First stop band for sound in a laminate of three layers

Longitudinal waves cross an infinite laminate of period 1, obeying −(p u′)′ = λ w u with λ = (2πν)². Its layers have thicknesses d = 0.3, 0.2 and 0.5, moduli p = 1, 5 and 5, and densities w = 12, 8 and 1. Bound the frequencies ν₁ and ν₂ at the edges of the first gap.

Bounds are rounded outwards (lower ones down, upper ones up). Percentages come from the printed numbers, and those after “at least” are rounded down.

The edges are the two lowest antiperiodic eigenvalues λⱼ = 1/xⱼ, and by Hadamard's theorem the period's transfer matrix has (2 + tr T)/4 = Π(1 − λxⱼ). A layer with r = d/p, m = wd and φ² = λrm multiplies (u, pu′) by [[cos φ, r sin φ/φ], [−λm sin φ/φ, cos φ]]. The running product T is a power series with exact rational coefficients, shown here cut short and rounded:

through layer | r | m | T₁₁ | T₁₂ | T₂₁ | T₂₂
1 | 0.3 | 3.6 | 1 − 0.54λ + 0.0486λ² | 0.3 − 0.054λ | −3.6λ + 0.648λ² | 1 − 0.54λ + 0.0486λ²
2 | 0.04 | 1.6 | 1 − 0.716λ + 0.093507λ² | 0.34 − 0.085627λ | −5.2λ + 1.6443λ² | 1 − 1.052λ + 0.15757λ²
3 | 0.1 | 0.5 | 1 − 1.261λ + 0.28027λ² | 0.44 − 0.20016λ | −5.7λ + 2.1364λ² | 1 − 1.247λ + 0.22820λ²

The full, unrounded product has
(2 + tr T)/4 ≈ 1 − 0.627 λ + 0.1271189 λ² − 0.01001373 λ³ + 0.0004163438 λ⁴ − 1.069544×10⁻⁵ λ⁵ + …

The xⱼ are the Green's operator's eigenvalues, all positive, and Newton's identities give its traces sₙ = Σ xⱼⁿ:
s₁ = Σr Σm/4 = 0.44×5.7/4 = 0.627
s₂ ≈ 0.627 s₁ − 0.1271189 × 2 ≈ 0.1388912
s₃ ≈ 0.627 s₂ − 0.1271189 s₁ + 0.01001373 × 3 ≈ 0.03742242
s₄ ≈ 0.627 s₃ − 0.1271189 s₂ + 0.01001373 s₁ − 0.0004163438 × 4 ≈ 0.01042139
s₅ ≈ 0.627 s₄ − 0.1271189 s₃ + 0.01001373 s₂ − 0.0004163438 s₁ + 1.069544×10⁻⁵ × 5 ≈ 0.002960363

Since x₁ ≤ s₁, ν₁ ≥ 0.200 (Lyapunov, Krein). The ratio sₙ/sₙ₋₁ bounds x₁ from below, being a weighted mean of the xⱼ. Likewise the roots of (s₃ − xs₂)(s₅ − xs₄) = (s₄ − xs₃)² are Ritz values, and bound x₁ and x₂ from below. From these s₂ to s₅, x² − 0.450509x + 0.0463509 ≈ 0, so x₁ ≥ 0.29150 and x₂ ≥ 0.159. Each leaves less of s₅ for the other: x₁⁵ + x₂⁵ ≤ s₅, with x₂ ≤ x₁, gives x₁ ≤ 0.30991 and x₂ ≤ 0.244. The exact traces confirm all four. Without rounding, in terms of ν = 1/(2π√x), and ending at other traces, against a true gap of about 0.053925 (uncertified, from the roots of 2 + tr T):

last trace | ν₁ | ν₂ | share of the gap proved
1 | ≥ 0.200 | ≥ 0.284 | none
2 | [0.260, 0.339] | ≥ 0.310 | none
3 | [0.275, 0.307] | ≥ 0.311 | 7.42%
4 | [0.281, 0.301] | [0.314, 0.794] | 24.1%
5 | [0.2858, 0.2948] | [0.322, 0.400] | 50.4%
6 | [0.2890, 0.2906] | [0.336, 0.351] | 84.2%
7 | [0.28961, 0.28978] | [0.3424, 0.3445] | 97.6%
8 | [0.289677, 0.289694] | [0.34344, 0.34374] | 99.7%
9 | [0.2896839, 0.2896856] | [0.343586, 0.343628] | 99.95%

Nine traces take 10 ms and forbid 0.2896856 < ν < 0.343586, a band 17% as wide as its central frequency. By their upper bounds, the two edges supply at least 48% and 34% of s₁, and 73% and 26% of s₃. The travel time is Σ√(rm) ≈ 1.04 + 0.253 + 0.224, so Bragg's condition gives ν ≈ 0.330, inside the gap.